Do the charges −1, −1.1 and 1.2 bind at masses 1, 0.8 and 1?

In the 3D continuum (ħ = 1), three particles with masses 1, 0.8 and 1 and charges −1, −1.1 and 1.2 have
H = p₁²/2 + 5p₂²/8 + p₃²/2 + 1.1/r₁₂ − 1.2/r₁₃ − 1.32/r₂₃.
E is the bottom of the spectrum at zero total momentum, with no exchange symmetry imposed.

Final and intermediate bounds are rounded outwards (lower ones down, upper ones up), with their coefficients rounded in the safe direction. Percentages come from the printed numbers.

1. The threshold. The atom 13 has reduced mass 1/2 and energy −0.36 and the atom 23 has reduced mass 4/9 and energy −0.3872, so binding means E < −0.3872. Far away, particle 1 feels −1/(10r), which guarantees some binding but not how much.

2. One exponential. Any state's mean energy bounds E from above. Put r₁₂ = x + y, r₁₃ = x + z, r₂₃ = y + z, with volume r₁₂r₁₃r₂₃ dx dy dz. For the weight exp(−αx − βy − γz), let Π = αβγ. In units of 1/Π³, the overlap (the integral of 1) is 2(α + β + γ)(αβ + αγ + βγ) − 4Π, and the integral of 1/r₁₂ is 2α²β² + (α + β + γ)Π. By parts, ψ = e^(−F) has ⟨p²⟩ = ⟨∇²F⟩/2. Between two exponentials with exponents a, b and a′, b′ at a particle, its p² gives (a + b)(a′ + b′) − (ab′ + a′b)(1 − cos θ), with θ the angle there, and the integral of 1 − cos θ₁ is 4α²(β + γ). Take ψ = exp(r₁₂/2 − 9r₁₃/2 − 5r₂₃).
ψ² has (α, β, γ) = (8, 9, 19), Π = 1368 and overlap 2·36·395 − 4·1368 = 22968. 1/r₁₂ gives 2·72² + 49248 = 59616, 1/r₁₃ gives 2·152² + 49248 = 95456 and 1/r₂₃ gives 2·171² + 49248 = 107730.
Then p₁² gives −(1/2)·59616 + (9/2)·95456 = 399744, p₂² gives −(1/2)·59616 + 5·107730 = 508842 and p₃² gives (9/2)·95456 + 5·107730 = 968202. The kinetic energy is (1/2)·399744 + (5/8)·508842 + (1/2)·968202 = 4007997/4 and the net attraction is −1.1·59616 + 1.2·95456 + 1.32·107730 = 191173.2.
Multiplying the exponents by λ gives ⟨H⟩ ≤ 43.6259λ² − 8.32345λ. At λ ≈ 0.09540, E ≤ −8.32345²/(4·43.6259) ≤ −0.39701. That is 2.5% below −0.3872.

3. Two exponentials. Take ψ = φ + 0.9χ, with φ = exp(−r₁₃ − 3r₂₃) and χ = exp(−3r₁₃ − r₂₃).
φ² has (α, β, γ) = (2, 6, 8), Π = 96 and overlap 2·16·76 − 4·96 = 2048. 1/r₁₂ gives 2·12² + 1536 = 1824, 1/r₁₃ gives 2·16² + 1536 = 2048 and 1/r₂₃ gives 2·48² + 1536 = 6144.
Then p₁² gives 2048, p₂² gives 3·6144 = 18432 and p₃² gives 2048 + 3·6144 = 20480. The kinetic energy is (1/2)·2048 + (5/8)·18432 + (1/2)·20480 = 22784 and the net attraction is −1.1·1824 + 1.2·2048 + 1.32·6144 = 8561.28.
φχ has (α, β, γ) = (4, 4, 8), Π = 128 and overlap 2·16·80 − 4·128 = 2048. 1/r₁₂ gives 2·16² + 2048 = 2560, 1/r₁₃ gives 2·32² + 2048 = 4096 and 1/r₂₃ gives 2·32² + 2048 = 4096. The three 1 − cos θ give 768, 768 and 2048.
Then p₁² gives 3·2048 = 6144, p₂² gives 3·2048 = 6144 and p₃² gives 16·2048 − 10·2048 = 12288. The kinetic energy is (1/2)·6144 + (5/8)·6144 + (1/2)·12288 = 13056 and the net attraction is −1.1·2560 + 1.2·4096 + 1.32·4096 = 7505.92.
χ² has (α, β, γ) = (6, 2, 8), Π = 96 and overlap 2·16·76 − 4·96 = 2048. 1/r₁₂ gives 2·12² + 1536 = 1824, 1/r₁₃ gives 2·48² + 1536 = 6144 and 1/r₂₃ gives 2·16² + 1536 = 2048.
Then p₁² gives 3·6144 = 18432, p₂² gives 2048 and p₃² gives 3·6144 + 2048 = 20480. The kinetic energy is (1/2)·18432 + (5/8)·2048 + (1/2)·20480 = 20736 and the net attraction is −1.1·1824 + 1.2·6144 + 1.32·2048 = 8069.76.
Relative to φ², the other two have the weights 1.8·(3/4)³ = 0.759375 and 0.81·1³ = 0.81. The sums are about 5262.08 for the norm, 49494.56 for the kinetic energy and 20797.59 for the attraction.
Multiplying the exponents by λ gives ⟨H⟩ ≤ 9.40590λ² − 3.95235λ. At λ ≈ 0.2101, E ≤ −3.95235²/(4·9.40590) ≤ −0.41519.

Result: E ≤ −0.41519. The system is bound by at least 0.41519 − 0.3872 = 0.02799, or about 7.2% of the atom's binding energy. A large basis gives −0.42356 (uncertified), so the proof finds about 77% of the binding.
Step 3's state has ⟨1/r₁₂⟩ ≤ 0.210, ⟨1/r₁₃⟩ ≈ 0.405 and ⟨1/r₂₃⟩ ≈ 0.436. So it stays below −0.3872 while the coefficient of 1/r₁₂ is under 1.1 + 0.02799/0.210 ≥ 1.23.

Second case. Three particles with masses 1, 0.8 and 1 and charges −1, −0.95 and 3/2 have
H = p₁²/2 + 5p₂²/8 + p₃²/2 + 0.95/r₁₂ − 3/(2r₁₃) − 1.425/r₂₃.

1. The threshold. The atom 13 has reduced mass 1/2 and energy −9/16 and the atom 23 has reduced mass 4/9 and energy −0.45125, so binding means E < −9/16. Far away, particle 2 feels −0.475/r, which guarantees some binding but not how much.

2. One exponential. Take ψ = exp(−3r₁₃/2 − r₂₃).
ψ² has (α, β, γ) = (3, 2, 5), Π = 30 and overlap 2·10·31 − 4·30 = 500. 1/r₁₂ gives 2·6² + 300 = 372, 1/r₁₃ gives 2·15² + 300 = 750 and 1/r₂₃ gives 2·10² + 300 = 500.
Then p₁² gives (3/2)·750 = 1125, p₂² gives 500 and p₃² gives (3/2)·750 + 500 = 1625. The kinetic energy is (1/2)·1125 + (5/8)·500 + (1/2)·1625 = 3375/2 and the net attraction is −0.95·372 + (3/2)·750 + 1.425·500 = 1484.1.
Multiplying the exponents by λ gives ⟨H⟩ ≤ 3.375λ² − 2.9682λ. At λ ≈ 0.4397, E ≤ −2.9682²/(4·3.375) ≤ −0.65260. That is 16.0% below −9/16.

3. Two exponentials. Take ψ = φ + 0.8χ, with φ = exp(−5r₁₃ − 8r₂₃) and χ = exp(−r₁₂ − 9r₁₃ − 2r₂₃).
φ² has (α, β, γ) = (10, 16, 26), Π = 4160 and overlap 2·52·836 − 4·4160 = 70304. 1/r₁₂ gives 2·160² + 216320 = 267520, 1/r₁₃ gives 2·260² + 216320 = 351520 and 1/r₂₃ gives 2·416² + 216320 = 562432.
Then p₁² gives 5·351520 = 1757600, p₂² gives 8·562432 = 4499456 and p₃² gives 5·351520 + 8·562432 = 6257056. The kinetic energy is (1/2)·1757600 + (5/8)·4499456 + (1/2)·6257056 = 6819488 and the net attraction is −0.95·267520 + (3/2)·351520 + 1.425·562432 = 1074601.6.
φχ has (α, β, γ) = (15, 11, 24), Π = 3960 and overlap 2·50·789 − 4·3960 = 63060. 1/r₁₂ gives 2·165² + 198000 = 252450, 1/r₁₃ gives 2·360² + 198000 = 457200 and 1/r₂₃ gives 2·264² + 198000 = 337392. The three 1 − cos θ give 31500, 18876 and 59904.
Then p₁² gives 50·63060 − 5·31500 = 2995500, p₂² gives 24·63060 − 8·18876 = 1362432 and p₃² gives 143·63060 − 82·59904 = 4105452. The kinetic energy is (1/2)·2995500 + (5/8)·1362432 + (1/2)·4105452 = 4401996 and the net attraction is −0.95·252450 + (3/2)·457200 + 1.425·337392 = 926756.1.
χ² has (α, β, γ) = (20, 6, 22), Π = 2640 and overlap 2·48·692 − 4·2640 = 55872. 1/r₁₂ gives 2·120² + 126720 = 155520, 1/r₁₃ gives 2·440² + 126720 = 513920 and 1/r₂₃ gives 2·132² + 126720 = 161568.
Then p₁² gives 155520 + 9·513920 = 4780800, p₂² gives 155520 + 2·161568 = 478656 and p₃² gives 9·513920 + 2·161568 = 4948416. The kinetic energy is (1/2)·4780800 + (5/8)·478656 + (1/2)·4948416 = 5163768 and the net attraction is −0.95·155520 + (3/2)·513920 + 1.425·161568 = 853370.4.
Relative to φ², the other two have the weights 1.6·(104/99)³ ≈ 1.854874 and 0.64·(52/33)³ ≈ 2.504080. The sums are about 327180 for the norm, 27915100 for the kinetic energy and 4930530 for the attraction.
Multiplying the exponents by λ gives ⟨H⟩ ≤ 85.3204λ² − 15.0697λ. At λ ≈ 0.08831, E ≤ −15.0697²/(4·85.3204) ≤ −0.66542.

Result: E ≤ −0.66542. The system is bound by at least 0.66542 − 9/16 = 0.10292, or about 18.3% of the atom's binding energy. A large basis gives −0.67525 (uncertified), so the proof finds about 91% of the binding.
Step 3's state has ⟨1/r₁₂⟩ ≤ 0.304, ⟨1/r₁₃⟩ ≈ 0.671 and ⟨1/r₂₃⟩ ≈ 0.430. So it stays below −9/16 while the coefficient of 1/r₁₂ is under 0.95 + 0.10292/0.304 ≥ 1.28.